Young-diagram inequalities for the SU(5) ladder with decorated rungs

For each n ∈ ℤ, the sites aₙ, bₙ and cₙ have five states (colours), P swaps two sites, and

H = Σₙ [P(aₙ, aₙ₊₁) + P(cₙ, cₙ₊₁) + P(aₙ, bₙ) + P(bₙ, cₙ)].

Bound the ground-state energy per cell, e, in exact rationals.

Bounds are rounded outwards (lower ones down, upper ones up), but values after ≈ are rounded to the nearest. The gap and percentages come from the printed bounds.

Averaged over n, let x = ⟨P(aₙ, aₙ₊₁) + P(cₙ, cₙ₊₁)⟩/2 and y = ⟨P(aₙ, bₙ) + P(bₙ, cₙ)⟩/2, so that e = 2x + 2y. A block here is two groups of sites, with one coupling inside each and one between them. The sum P(A) of all swaps in a group equals Σ(column − row) over the boxes of its Young diagram, which has at most five rows and is written by row lengths. The swaps across are P(A; B) = P(A ∪ B) − P(A) − P(B), and α⊗β → γ gives the diagrams of A, B and A ∪ B. A block's lowest level, averaged over its images under the lattice's symmetries, is a linear inequality on the means, and a linear program combines these.

Single bonds give x ≥ −1 and y ≥ −1, so e ≥ −2 − 2 = −4. Such blocks of three, four, five or six gain nothing in x and y alone.

Bring in the uncoupled p = ⟨P(aₙ, bₙ₊₁) + P(bₙ, aₙ₊₁) + P(bₙ, cₙ₊₁) + P(cₙ, bₙ₊₁)⟩/4, which must cancel in the end:
- 2P(b₁, a₂; a₁) − P(b₁, a₂) is least for [11]⊗[1] → [111], at 2(−3 + 1) − (−1) = −3, tied with [2]⊗[1] → [21], so 2x + 2y − p ≥ −3.
- P(a₁, c₁, a₂, c₂; b₁, b₂) is least for [211]⊗[11] → [21111], at −9 + 2 + 1 = −6, so y + p ≥ −3/2.
Then e = (2/3)x + (2/3)(2x + 2y − p) + (2/3)(y + p) ≥ −2/3 − 2 − 1 = −11/3 ≈ −3.6667. An optimal point is x = −1, y = −5/6, p = −2/3.

Bring in the uncoupled q = ⟨P(aₙ, cₙ)⟩ and r = ⟨P(aₙ, aₙ₊₂) + P(cₙ, cₙ₊₂)⟩/2, which must cancel in the end:
- P(b₁, c₁, b₂, a₃; a₁, c₂) − P(a₁, c₂) is least for [1111]⊗[2] → [21111], at (−9 + 6 − 1) − 1 = −5, tied with [211]⊗[11] → [21111], [211]⊗[2] → [2211] and [22]⊗[2] → [222], so x + 2y + 2p + q + r ≥ −5.
- 3P(a₁, b₂, a₃; a₂) − P(a₁, b₂, a₃) is least for [111]⊗[1] → [1111], at 3(−6 + 3) − (−3) = −6, tied with [21]⊗[1] → [211] and [3]⊗[1] → [31], so 6x + 3y − 2p − r ≥ −6.
- 2P(a₁, c₁; b₁) − P(a₁, c₁) is least for [11]⊗[1] → [111], at 2(−3 + 1) − (−1) = −3, tied with [2]⊗[1] → [21], so 4y − q ≥ −3.
Then e = (4/9)x + (2/9)(x + 2y + 2p + q + r) + (2/9)(6x + 3y − 2p − r) + (2/9)(4y − q) ≥ −4/9 − 10/9 − 4/3 − 2/3 = −32/9 ≈ −3.5556. An optimal point is x = −1, y = −7/9, p = −2/3, q = −1/9, r = −1.

All two-group blocks of up to six among seven consecutive sites (ordered a₁, b₁, c₁, a₂, …), with 10 unknowns, give e ≥ −3.4925 from 8 inequalities, a separate certificate that is not printed. The uncoupled p, q and r were picked with hindsight, by trying subsets of the means in this program's certificate.

From above, take products of antisymmetrized blocks. A swap is −1 inside one, and between blocks its mean is the chance of equal colours. Periods of 1, 2, 3 and 4 cells were searched.
- Single sites, repeated every two cells: give colour 1 to a₁, c₁, b₂ and colour 2 to b₁, a₂, c₂. Then x = 0 and y = 0, so e ≤ 0.
- Pairs, repeated every four cells: antisymmetrize a₁a₂ in colours {1, 2}, b₁c₁ in colours {3, 4}, b₂c₂ in colours {3, 5}, a₃b₃ in colours {3, 4}, c₃c₄ in colours {1, 2} and a₄b₄ in colours {3, 5}. Then x = (−2×1 + 4×0 + 2×1/4)/8 = −3/16 and y = (4×0 − 4×1)/8 = −1/2, so e ≤ −11/8 = −1.375.
- Up to five sites, repeated every three cells: antisymmetrize a₁b₁c₁a₂b₂ in a singlet and c₂a₃b₃c₃ in colours {1, 2, 3, 4}. Then x = (−2×1 + 4×1/5)/6 = −1/5 and y = (−5×1 + 1/5)/6 = −4/5, so e ≤ −2.

Numerically, weighted clusters of 7 sites certify e ≥ −3.335 (0.1 s for the best cluster tried), and a matrix-product state of bond dimension 32 certifies e ≤ −2.554 (41 s). The gap between the rational bounds −3.4925 (from all two-group blocks) and −2 is 1.49, about 44% of the best upper bound's depth below the infinite-temperature energy of 0.8.

The matrix-product state has x = −0.451, y = −0.826, p = −0.072, q = −0.525 and r = 0.089 (uncertified).